First stop band for sound in a laminate of four layers

Longitudinal waves cross an infinite laminate of period 1, obeying −(p u′)′ = λ w u with λ = (2πν)². Its layers have thicknesses d = 0.2, 0.3, 0.1 and 0.4, moduli p = 20, 2, 5 and 20, and densities w = 1, 8, 2 and 1.5. Bound the frequencies ν₁ and ν₂ at the edges of the first gap.

Bounds are rounded outwards (lower ones down, upper ones up). Percentages come from the printed numbers, and those after “at least” are rounded down.

The edges are the two lowest antiperiodic eigenvalues λⱼ = 1/xⱼ, and by Hadamard's theorem the period's transfer matrix has (2 + tr T)/4 = Π(1 − λxⱼ). A layer with r = d/p, m = wd and φ² = λrm multiplies (u, pu′) by [[cos φ, r sin φ/φ], [−λm sin φ/φ, cos φ]]. The running product T is a power series with exact rational coefficients, shown here cut short and rounded:

through layer | r | m | T₁₁ | T₁₂ | T₂₁ | T₂₂
1 | 0.01 | 0.2 | 1 − 0.001λ + 1.6667×10⁻⁷λ² | 0.01 − 3.3333×10⁻⁶λ | −0.2λ + 6.6667×10⁻⁵λ² | 1 − 0.001λ + 1.6667×10⁻⁷λ²
2 | 0.15 | 2.4 | 1 − 0.211λ + 0.0073902λ² | 0.16 − 0.010953λ | −2.6λ + 0.18247λ² | 1 − 0.205λ + 0.0070282λ²
3 | 0.02 | 0.2 | 1 − 0.265λ + 0.011497λ² | 0.18 − 0.015387λ | −2.8λ + 0.23λ² | 1 − 0.239λ + 0.0096508λ²
4 | 0.02 | 0.6 | 1 − 0.327λ + 0.017805λ² | 0.2 − 0.021287λ | −3.4λ + 0.407λ² | 1 − 0.353λ + 0.020539λ²

The full, unrounded product has
(2 + tr T)/4 ≈ 1 − 0.17 λ + 0.00958591667 λ² − 0.000215234367 λ³ + 2.58122356×10⁻⁶ λ⁴ − 1.92259404×10⁻⁸ λ⁵ + …

The xⱼ are the Green's operator's eigenvalues, all positive, and Newton's identities give its traces sₙ = Σ xⱼⁿ:
s₁ = Σr Σm/4 = 0.2×3.4/4 = 0.17
s₂ ≈ 0.17 s₁ − 0.00958591667 × 2 ≈ 0.00972816666
s₃ ≈ 0.17 s₂ − 0.00958591667 s₁ + 0.000215234367 × 3 ≈ 0.000669885599
s₄ ≈ 0.17 s₃ − 0.00958591667 s₂ + 0.000215234367 s₁ − 2.58122356×10⁻⁶ × 4 ≈ 4.68921050×10⁻⁵
s₅ ≈ 0.17 s₄ − 0.00958591667 s₃ + 0.000215234367 s₂ − 2.58122356×10⁻⁶ s₁ + 1.92259404×10⁻⁸ × 5 ≈ 3.30134781×10⁻⁶

Since x₁ ≤ s₁, ν₁ ≥ 0.386 (Lyapunov, Krein). The ratio sₙ/sₙ₋₁ bounds x₁ from below, being a weighted mean of the xⱼ. Likewise the roots of (s₃ − xs₂)(s₅ − xs₄) = (s₄ − xs₃)² are Ritz values, and bound x₁ and x₂ from below. From these s₂ to s₅, x² − 0.094744687x + 0.0017039178 ≈ 0, so x₁ ≥ 0.070615 and x₂ ≥ 0.0241. Each leaves less of s₅ for the other: x₁⁵ + x₂⁵ ≤ s₅, with x₂ ≤ x₁, gives x₁ ≤ 0.080081 and x₂ ≤ 0.0689. The exact traces confirm all four. Without rounding, in terms of ν = 1/(2π√x), and ending at other traces, against a true gap of about 0.04282 (uncertified, from the roots of 2 + tr T):

last trace | ν₁ | ν₂ | share of the gap proved
1 | ≥ 0.386 | ≥ 0.545 | none
2 | [0.506, 0.666] | ≥ 0.602 | none
3 | [0.538, 0.607] | ≥ 0.603 | none
4 | [0.553, 0.602] | [0.605, 2.145] | 7.01%
5 | [0.562, 0.599] | [0.606, 1.025] | 16.3%
6 | [0.573, 0.594] | [0.611, 0.683] | 39.7%
7 | [0.5835, 0.5872] | [0.623, 0.634] | 83.6%
8 | [0.58510, 0.58552] | [0.6274, 0.6288] | 97.8%
9 | [0.585274, 0.585319] | [0.62802, 0.62820] | 99.7%

Nine traces take 16 ms and forbid 0.585319 < ν < 0.62802, a band 7.0% as wide as its central frequency. By their upper bounds, the two edges supply at least 43% and 37% of s₁, and 60% and 39% of s₃. The travel time is Σ√(rm) ≈ 0.04472 + 0.6000 + 0.06325 + 0.1095, so Bragg's condition gives ν ≈ 0.612, inside the gap.